Moment hierarchy for a compass-type model on the J₁–J₂ diamond lattice, K = (1, 0.8)

Spins 1/2 with Pauli matrices σ = (X, Y, Z) sit on the infinite J₁–J₂ diamond lattice. Its 3D cell has two sites (A1, A2), and A2(1,0,0) is A2 shifted by (1,0,0) cells. Each cell's 16 bonds form two symmetry classes:
class 1, K₁ = 1: x-bonds A1–A2, A1–A2(1,0,0), A1–A2(0,1,0), A1–A2(0,0,−1) (first neighbours, making a connected net)
class 2, K₂ = 0.8: y-bonds A1–A1(1,0,0), A1–A1(0,1,0), A1–A1(0,0,1), A1–A1(1,−1,0), A1–A1(1,0,1), A1–A1(0,1,1); z-bonds A2–A2(1,0,0), A2–A2(0,1,0), A2–A2(0,0,1), A2–A2(1,−1,0), A2–A2(1,0,1), A2–A2(0,1,1) (second neighbours, making separate nets)
H = Σ K σᵞᵢσᵞⱼ counts each bond once. Here γ is the bond's own axis. Bound the ground-state energy per site, e.

Bounds and proved ranges are rounded outwards (lower ends down, upper ends up). Gaps and percentages come from the printed numbers.

Let k₁, k₂ be the means of ⟨σᵞσᵞ⟩ over each class. Then e = 2k₁ + 4.8 k₂. A symmetry that permutes the bonds' axes permutes X, Y and Z with them, by a rotation that includes time reversal if the permutation is odd. Squares give a first bound. Products are symmetrized, so that anticommuting strings cancel, and a string outside H is bounded by ±1.
Call A1 site 0 and A2, A2(1,0,0), A2(0,1,0), A2(0,0,−1), A1(1,0,0), A1(−1,0,0), A1(0,1,0), A1(0,−1,0), A1(0,0,1), A1(0,0,−1), A1(1,−1,0), A1(−1,1,0), A1(1,0,1), A1(−1,0,−1), A1(0,1,1), A1(0,−1,−1) sites 1 to 16, with T₁ = X₀X₁+X₀X₂+X₀X₃+X₀X₄ and T₂ = Y₀Y₅+Y₀Y₆+Y₀Y₇+Y₀Y₈+Y₀Y₉+Y₀Y₁₀+Y₀Y₁₁+Y₀Y₁₂+Y₀Y₁₃+Y₀Y₁₄+Y₀Y₁₅+Y₀Y₁₆. For V = 6.85 + T₁ + 0.67 T₂,
  0 ≤ V² = 46.9225 + 13.7 T₁ + 9.179 T₂ + T₁² + 1.34 T₁T₂ + 0.4489 T₂².
On average T₁ = 4k₁, T₂ = 12k₂, T₁² ≤ 16, T₁T₂ = 0 and T₂² ≤ 96 + 48k₂, so 54.8 k₁ + 131.6952 k₂ ≥ −106.0169.
Multiplying by 0.03645 gives e ≥ −3.86432 + R, with the remainder R = 0.00254 k₁ − 0.0003 k₂ (rounded away from zero). Since k₁ ≥ −1 and k₂ ≤ 1, R ≥ −0.00284. So e ≥ −3.8672.

Any state bounds e from above. These repeat a unit along the given cell vectors, perhaps with commuting or disjoint gates on top, so that interval arithmetic can evaluate them on the infinite lattice.
optimized unit | repeated by | e ≤
two unentangled spins | (1,0,0) (0,1,0) (0,0,1) | −2 + 10⁻⁶
two spins with 16 commuting gates exp(−iθSᶻSᶻ), one a bond, in local axes | (1,0,0) (0,1,0) (0,0,1) | −2.1709
one 16-site cluster | (2,−1,0) (1,0,2) (0,2,0) | −2.0754
one 16-site cluster joined by four 4-site gates | (2,0,0) (1,0,2) (1,−2,0) | −2.1046

The matrix ⟨P†Q⟩ over any list of operators is positive semidefinite in every state. A ground state averaged over symmetries keeps its energy, so entries can be equated under translations and 48 point operations, and many vanish or coincide by spin symmetries and time reversal. Optimizing over the remaining entries, or moments, is a semidefinite program, whose dual certificate is verified in interval arithmetic. The list is centred on A1, with 1 included, and reach is the sum of an operator's sites' distances from the centre, in bonds. For example, with A1, A2, A1(1,0,0), A2(1,0,0) as sites 0 to 3, the matrix's real part includes
P \ Q | X₀ | X₁ | X₃ | iZ₀Y₂
X₀ | 1 | k₁ | k₁ | k₂
X₁ | k₁ | 1 | ⟨X₁X₃⟩ | 0
X₃ | k₁ | ⟨X₁X₃⟩ | 1 | 0
iZ₀Y₂ | k₂ | 0 | 0 | 1

rung | operators added (how many) | moments | e ≥ | relative gap to −2.1709 | uncertified k₁, k₂ | seconds
1 | X, Y, Z to reach 1 (51); H's own bond strings to reach 1 (16) | 15 | −2.7865 | 28% | −0.82, −0.24 | <0.1
2 | X, Y, Z to reach 2 (249); H's own bond strings to reach 2 (58) | 115 | −2.7865 | 28% | −0.82, −0.24 | 0.1
3 | other Pauli strings on bonds to reach 2 (464) | 628 | −2.2577 | 4.0% | −0.85, −0.12 | 0.9
4 | X, Y, Z to reach 3 (717) | 720 | −2.2317 | 2.8% | −0.87, −0.10 | 4

Starting from rung 3's −2.2577, each group of operators is either dropped or extended by one shell, and the extensions' gains were used to choose rung 4:
operators | e ≥ if dropped | next reach (how many) | moments | e ≥ if extended
X, Y, Z | −2.3955 | 3 (717) | 720 | −2.2317
H's own bond strings | −2.2577 | 3 (214) | 1015 | −2.2577
other Pauli strings on bonds | −2.7865 | 3 (1712) | 2567 | −2.2344
Dropping other Pauli strings on bonds costs most, 0.5288 or 609% of that rung's gap. Of the extensions that were run, that of X, Y, Z gains most, 0.026 or 30% of that rung's gap.

Rung 4 raises the −3.8672 worked out above to −2.2317, with a separate certificate that isn't printed. So −2.2317 ≤ e ≤ −2.1709, which is 0.1709 to 0.2317 below the unentangled state's −2. Minimizing and maximizing a mean under rung 3 and e ≤ −2.1709 bounds it too.
symmetry-averaged mean | rung 4, uncertified | best trial state | proved range
k₁ | −0.875 | −0.939 | −0.977 to −0.598
k₂ | −0.101 | −0.061 | −0.204 to −0.045

At other values of K₂, rung 3 and a state with commuting gates, its repeating unit and angles chosen afresh for each row, give these bounds, beside the rung's uncertified means:
K₂ | e ≥ | e ≤ | relative gap | k₁ | k₂
0.2 | −2.0160 | −2.0136 | 0.12% | −0.99 | −0.03
0.4 | −2.0623 | −2.0499 | 0.60% | −0.97 | −0.05
0.6 | −2.1406 | −2.1036 | 1.8% | −0.93 | −0.08
1 | −2.4266 | −2.2493 | 7.9% | −0.71 | −0.17
1.2 | −2.6672 | −2.5063 | 6.4% | −0.48 | −0.24
1.6 | −3.3499 | −3.2790 | 2.2% | −0.18 | −0.31